An angle-dependent inverse-square term in three dimensions

(a) In polar coordinates in three dimensions, let K = −∇² − 1/r + V(θ)/r² with V = 2 + 2 cos θ − (1/2) cos²θ (ħ²/2m = 1). Decide whether K is bounded below on states with L_z = 2, and if so enclose its lowest energy E₀ there.
(b) As in (a), with V = 2 + 4 cos θ − (1/2) cos²θ.
(c) As in (a), with V = 2 + 9 cos θ − (1/2) cos²θ.

Bounds are rounded outwards (lower ones down, upper ones up). Gaps and percentages come from the rounded numbers as printed.

(a) Let Λ be the lowest level with L_z = 2 of the angular operator H = L² + V. The radial problem has Λ/r², so by Hardy's inequality K is bounded below in this sector if Λ > −1/4, and not if Λ < −1/4. Writing ψ = f(θ) sin²θ e^(2iϕ) turns H into −Δ + V on f, where Δf = f″ + 5f′ cot θ, with weight sin⁵θ, and V gains the constant 6. With c = cos θ ∈ [−1, 1] and the constant 6 included, V = −c²/2 + 2c + 8.

For real W(θ), integrating ‖f′ + Wf‖² by parts gives H = A†A + U, with A = d/dθ + W and U = V + div W − W², where div W = W′ + 5W cot θ. As A†A ≥ 0, Λ ≥ inf U, and a number lies under U if the difference can be written with no negative term. With W = a sin θ, U = (a² − 1/2)c² + (6a + 2)c + 8 − a², and inf U is largest near a = −0.333. For W = −(1/3) sin θ,
  div W = −2c and W² = 1/9 − c²/9
  U = 71/9 − 7c²/18
  U − 15/2 = 7/18 − 7c²/18 = (7/18)(1 − c²) ≥ 0
so Λ ≥ 15/2 = 7.5.

Take f = 1 − c/3, so that f′ = (1/3) sin θ. Averaging over the normalized measure, ⟨cⁿ⁺²⟩/⟨cⁿ⟩ = (n + 1)/(n + 7) and odd moments vanish, so ⟨c²⟩ = 1/7 and ⟨c⁴⟩ = 1/21. Then
  norm = ⟨c²/9 − 2c/3 + 1⟩ = 1/63 + 1 = 64/63
  kinetic = ⟨−c²/9 + 1/9⟩ = −1/63 + 1/9 = 2/21
  potential = ⟨−c⁴/18 + 5c³/9 − 17c²/18 − 10c/3 + 8⟩ = −1/378 − 17/126 + 8 = 1486/189
and Λ ≤ (2/21 + 1486/189)/(64/63) = 47/6 < 7.833334.

So K is bounded below in this sector. Its Friedrichs extension has E₀ = −1/(1 + 2√(Λ + 1/4))², which increases with Λ: E₀ ≥ −1/(1 + 2√(31/4))² = −1/(1 + √31)² > −0.023183 and E₀ ≤ −1/(1 + 2√(97/12))² = −1/(1 + √291/3)² < −0.022368.

So −0.023183 ≤ E₀ ≤ −0.022368, a gap of 3.6% of the binding energy. Numerically (uncertified) E₀ ≈ −0.0223747. On the same scale the lower bound misses it by 3.6%, and the upper by 0.030%.

(b) With c = cos θ ∈ [−1, 1] and the constant 6 included, V = −c²/2 + 4c + 8.

With W = a sin θ, U = (a² − 1/2)c² + (6a + 4)c + 8 − a², and inf U is largest near a = −0.667. For W = −(2/3) sin θ,
  div W = −4c and W² = 4/9 − 4c²/9
  U = 68/9 − c²/18
  U − 15/2 = 1/18 − c²/18 = (1/18)(1 − c²) ≥ 0
so Λ ≥ 15/2 = 7.5.

Take f = 1 − 3c/4 + c²/4, so that f′ = (3/4 − c/2) sin θ. Averaging over the normalized measure, ⟨cⁿ⁺²⟩/⟨cⁿ⟩ = (n + 1)/(n + 7) and odd moments vanish, so ⟨c²⟩ = 1/7, ⟨c⁴⟩ = 1/21 and ⟨c⁶⟩ = 5/231. Then
  norm = ⟨c⁴/16 − 3c³/8 + 17c²/16 − 3c/2 + 1⟩ = 1/336 + 17/112 + 1 = 97/84
  kinetic = ⟨−c⁴/4 + 3c³/4 − 5c²/16 − 3c/4 + 9/16⟩ = −1/84 − 5/112 + 9/16 = 85/168
  potential = ⟨−c⁶/32 + 7c⁵/16 − 49c⁴/32 + 2c³ + 2c² − 8c + 8⟩ = −5/7392 − 7/96 + 2/7 + 8 = 271/33
and Λ ≤ (85/168 + 271/33)/(97/84) = 16111/2134 < 7.549672.

So K is bounded below in this sector. Its Friedrichs extension has E₀ = −1/(1 + 2√(Λ + 1/4))², which increases with Λ: E₀ ≥ −1/(1 + 2√(31/4))² = −1/(1 + √31)² > −0.023183 and E₀ ≤ −1/(1 + 2√(33289/4268))² < −0.023057.

So −0.023183 ≤ E₀ ≤ −0.023057, a gap of 0.55% of the binding energy. Numerically (uncertified) E₀ ≈ −0.0230659. On the same scale the lower bound misses it by 0.51%, and the upper by 0.039%.

(c) With c = cos θ ∈ [−1, 1] and the constant 6 included, V = −c²/2 + 9c + 8.

With W = (bc + a) sin θ, U = b²c⁴ + 2abc³ + (a² − b² + 7b − 1/2)c² + (−2ab + 6a + 9)c − a² − b + 8, and inf U is largest near a = −1.41 and b = −0.134. For W = (−c/8 − 7/5) sin θ,
  div W = −7c²/8 − 42c/5 + 1/8 and W² = −c⁴/64 − 7c³/20 − 3111c²/1600 + 7c/20 + 49/25
  U = c⁴/64 + 7c³/20 + 911c²/1600 + c/4 + 1233/200
  U − 613/100 = (c + 3/10)²[(c + 1)(c/64 + 13/40) + 247/6400] + (19c/16000 + 1457/640000) ≥ 0
so Λ ≥ 613/100 = 6.13.

Take f = 1 − 3c/2 + c², so that f′ = (3/2 − 2c) sin θ. Averaging over the normalized measure, ⟨cⁿ⁺²⟩/⟨cⁿ⟩ = (n + 1)/(n + 7) and odd moments vanish, so ⟨c²⟩ = 1/7, ⟨c⁴⟩ = 1/21 and ⟨c⁶⟩ = 5/231. Then
  norm = ⟨c⁴ − 3c³ + 17c²/4 − 3c + 1⟩ = 1/21 + 17/28 + 1 = 139/84
  kinetic = ⟨−4c⁴ + 6c³ + 7c²/4 − 6c + 9/4⟩ = −4/21 + 1/4 + 9/4 = 97/42
  potential = ⟨−c⁶/2 + 21c⁵/2 − 169c⁴/8 + 63c³/4 + 13c²/2 − 15c + 8⟩ = −5/462 − 169/168 + 13/14 + 8 = 14621/1848
and Λ ≤ (97/42 + 14621/1848)/(139/84) = 18889/3058 < 6.176914.

So K is bounded below in this sector. Its Friedrichs extension has E₀ = −1/(1 + 2√(Λ + 1/4))², which increases with Λ: E₀ ≥ −1/(1 + 2√(319/50))² = −1/(1 + √638/5)² > −0.027305 and E₀ ≤ −1/(1 + 2√(39307/6116))² < −0.027138.

So −0.027305 ≤ E₀ ≤ −0.027138, a gap of 0.61% of the binding energy. Numerically (uncertified) E₀ ≈ −0.0271954. On the same scale the lower bound misses it by 0.40%, and the upper by 0.21%.